Exact dimer ground states of a spin-½ chain with two dimers per cell

Each cell n ∈ ℤ has spins aₙ, bₙ, cₙ and dₙ of length ½ (ħ = 1), in that order. With Tₙ = aₙ + bₙ and Uₙ = cₙ + dₙ,

H = D + λV, D = Σₙ [0.5 Tₙ² + 0.5 Uₙ²], V = Σₙ [bₙ·Tₙ₊₁ + cₙ·Tₙ + aₙ₊₁·Uₙ + 2 bₙ₊₁·Uₙ].

Singlets on these dimers have energy 0. Bracket the range −λ₋ ≤ λ ≤ λ₊ in which no state is lower.

Bounds are rounded outwards (lower ones down, upper ones up). Percentages come from the printed bounds.

If C is a spin, or a sum of spins, outside a dimer of total spin T, and has length at most ℓ, then −r T²/2 ≤ C·T ≤ ℓ T²/2, with r = 1 for ℓ = ½ and ℓ + 1 otherwise, the triplet being the worst case. H ≥ 0 as long as each dimer's term in D pays for its terms in λV.

For λ > 0, the terms of V, grouped by dimer, obey (bₙ₋₁ + cₙ)·Tₙ ≥ −2 Tₙ²/2 and (aₙ₊₁ + bₙ₊₁)·Uₙ + bₙ₊₁·Uₙ ≥ −(2 + 1) Uₙ²/2, so λ₊ ≥ 1/3. H is also the sum of the translates of

0.39 T₂² + 0.11 T₃² + 0.19 U₁² + 0.31 U₂² + λ[0.44 b₁·T₂ + 0.56 b₂·T₃ + c₂·T₂ + 0.58 a₂·U₁ + 0.42 a₃·U₂ + 1.08 b₂·U₁ + 0.92 b₃·U₂],

which on b₁…b₃ first turns negative at |λ| = 0.5435 for total spin ½, 0.5469 for 3/2, 0.7986 for 5/2 and 3.8870 for 7/2 (and no sooner for any other), so λ₊ ≥ 0.543.

Any state with ⟨λV⟩ < 0 wins once |λ| > ⟨D⟩/|⟨V⟩|. Trial states that gained little or nothing are left out. As a product state that repeats every cell, couple a₁ with c₁ to a singlet, so that ⟨a₁·c₁⟩ = −3/4; likewise d₁ with b₂. Per cell this has ⟨D⟩ = 3/2 and ⟨V⟩ = −9/4, so λ₊ ≤ 2/3. The best state of a finite run, with singlets elsewhere, gives λ₊ ≤ 0.6140 on a₁…b₂ (total spin 0), 0.5844 on a₁…d₂ (0), 0.5826 on a₁…b₃ (0) and 0.5809 on a₁…d₃ (0). Matrix-product states of bond dimension χ give λ₊ ≤ 1.1028/1.9021 ≤ 0.5798 (χ = 8) and 1.1084/1.9173 ≤ 0.5782 (χ = 16). The shares printed above for b₁…b₃ are rounded, so its optimized bound below is higher. Sharing each term among its copies in a cluster, equally or optimally, gives these lower bounds on λ₊:

best cluster tried of each length | equal shares | optimized | short of 0.5782 by | time
b₁…c₂ | 0.4999 | 0.4999 | 14% | 0.03 s
a₁…c₂ | 0.443 | 0.5259 | 9.0% | 0.03 s
d₁…c₃ | 0.443 | 0.5259 | 9.0% | 0.05 s
b₁…b₃ | 0.490 | 0.546 | 5.6% | 0.09 s
a₁…b₃ | 0.481 | 0.554 | 4.2% | 0.2 s
a₁…c₃ | 0.479 | 0.557 | 3.7% | 0.8 s
a₁…d₃ | 0.402 | 0.557 | 3.7% | 4 s

So 0.557 ≤ λ₊ ≤ 0.5782. The lower bound comes from the row a₁…c₃, and the upper from the state with χ = 16, by separate certificates that are not printed.

For λ < 0, the terms of −V, grouped by dimer, obey −(bₙ₋₁ + cₙ)·Tₙ ≥ −Tₙ²/2 and −(aₙ₊₁ + bₙ₊₁)·Uₙ − bₙ₊₁·Uₙ ≥ −(1 + 1/2) Uₙ²/2, so λ₋ ≥ 2/3. H is also the sum of the translates of

0.5 T₂² + 0.5 U₁² + λ[b₁·T₂ + c₂·T₂ + a₂·U₁ + 2 b₂·U₁],

which on b₁…c₂ first turns negative at |λ| = 5.7016 for total spin 0, 3.1897 for 1, 1.0000 for 2 and 0.8000 for 3, so λ₋ ≥ 0.8.

As a product state that repeats every cell, point a₁, b₁, c₁, d₁ up. Per cell this has ⟨D⟩ = 2 and ⟨V⟩ = 5/2, so λ₋ ≤ 4/5. So λ₋ = 4/5 exactly.